A particle in a polyiamond of 20 triangles

▲A ▼B ▲C ▼D ▲E ▼F ▲G ·· ··
▼H ▲I ▼J ▲K ▼L ▲M ▼N ▲O ▼P
·· ▼Q ▲R ▼S ▲T ·· ·· ·· ··

These equilateral triangles of side 1 are joined along their common edges. Bound the lowest eigenvalue λ₁ of the continuum −∇² with hard walls. Which corners limit the accuracy?

Bounds are rounded outwards (lower ones down, upper ones up), and the tabulated levels μ are rounded down. Gaps come from the printed bounds.

The area is 5√3, so Faber–Krahn gives λ₁ ≥ 2.097. Along the three lattice directions, chord lengths ℓ are at most (5, 3, 3) in I, J and K; (4, 3, 3) in C; (5, 3, 2) in H and L. Each chord costs at least π²/ℓ², |∇ψ|² is 2/3 of the three squared derivatives' sum, and no triangle, listed or not, has a smaller Σ1/ℓ² than the first, so λ₁ ≥ (2π²/3)(1/25 + 1/9 + 1/9) ≥ 1.725.

Crouzeix–Raviart functions are linear on each triangle and match only at edge midpoints. Their lowest level μ obeys μu = 16u − 4s, where s sums u over the other edges of an edge's two triangles. By Collatz–Wielandt, the largest s/u for any positive u on the 23 inner edges bounds μ from below:

edge | u | s | s/u ≤
AB | 17 | 17 + 40 = 57 | 3.353
AH | 17 | 17 + 38 = 55 | 3.236
BC | 40 | 17 + 46 + 72 = 135 | 3.375
CD | 46 | 40 + 72 + 43 = 155 | 3.370
CJ | 72 | 40 + 46 + 70 + 87 = 243 | 3.375
DE | 43 | 46 + 36 + 62 = 144 | 3.349
EF | 36 | 43 + 62 + 16 = 121 | 3.362
EL | 62 | 43 + 36 + 80 + 50 = 209 | 3.371
FG | 16 | 36 + 16 = 52 | 3.250
GN | 16 | 16 + 24 + 14 = 54 | 3.375
HI | 38 | 17 + 70 + 39 = 126 | 3.316
IJ | 70 | 72 + 38 + 39 + 87 = 236 | 3.372
IQ | 39 | 38 + 70 + 23 = 131 | 3.359
JK | 87 | 72 + 70 + 80 + 71 = 293 | 3.368
KL | 80 | 62 + 87 + 71 + 50 = 270 | 3.375
KS | 71 | 87 + 80 + 38 + 33 = 238 | 3.353
LM | 50 | 62 + 80 + 24 = 166 | 3.320
MN | 24 | 16 + 50 + 14 = 80 | 3.334
NO | 14 | 16 + 24 + 5 = 45 | 3.215
OP | 5 | 14 | 2.800
QR | 23 | 39 + 38 = 77 | 3.348
RS | 38 | 71 + 23 + 33 = 127 | 3.343
ST | 33 | 71 + 38 = 109 | 3.304

So μ ≥ 16 − 4×27/8 = 5/2, from BC, CJ, GN and KL. Liu's bound 1/λ₁ ≤ 1/μ + (0.1893h)² allows for what such functions miss on triangles of side h. With h = 1 it gives λ₁ ≥ 2.294. From above, take a continuous piecewise linear ψ with these values on the lattice with h = 1/2, where dots lie on the wall:

     ·   ·   ·   ·   ·   ·   ·
   ·   6  10  12  11   8   4   ·
 ·   6  14  19  18  14   9   4   ·   ·   ·
   ·  10  18  20  15   9   5   2   0   ·
     ·  10  15  13   ·   ·   ·   ·   ·
       ·   7   8   4   ·
         ·   ·   ·   ·   ·

With Σψ² = 3473 and Σψψ′ = 8533 over neighbouring pairs, λ₁ ≤ 32(10419 − 8533)/(10419 + 8533) ≤ 3.185. On finer meshes, the same two methods give:

h | edges | μ | lower | upper | gap/upper | time
1/2 | 106 | 2.7909 | 2.722 | 3.178 | 14% | 7 ms
1/4 | 452 | 2.87744 | 2.859 | 3.013 | 5.1% | 10 ms
1/8 | 1864 | 2.910 | 2.905 | 2.962 | 1.9% | 30 ms
1/16 | 7568 | 2.9237 | 2.922 | 2.944 | 0.75% | 0.3 s (also bounding λ₂ to λ₅)

The finest mesh also proves λ₂ ≥ ρ = 5.5. For a normalized trial state u of energy Λ < ρ and a field σ with div σ = −Λu, let η² = ∫|σ − ∇u|². Lehmann–Goerisch gives 1/λ₁ ≤ 1/Λ + ρη²/(Λ²(ρ − Λ)).

degree | triangles | η² | lower | upper Λ | gap/upper | time
2 | 80 | 0.036 | 2.883 | 2.959 | 2.6% | 9 ms
4 | 80 | 0.0092 | 2.919 | 2.939 | 0.68% | 10 ms
2 | 136, graded | 0.0058 | 2.925 | 2.9382 | 0.45% | 20 ms
4 | 192, graded | 4.34×10⁻⁵ | 2.932928 | 2.9330219 | 0.0032% | 20 ms

At a corner of angle θ, ψ grows as r to the power 180°/θ. With degree 4 and no grading, the small triangles that touch singular corners hold these shares of η²:

corner shared by | angle | exponent | share
KLMST | 300° | 3/5 | 98.8%
GNOP | 240° | 3/4 | 0.5%
the other five together | – | – | 0.2%

The rest of the mesh holds 0.5%.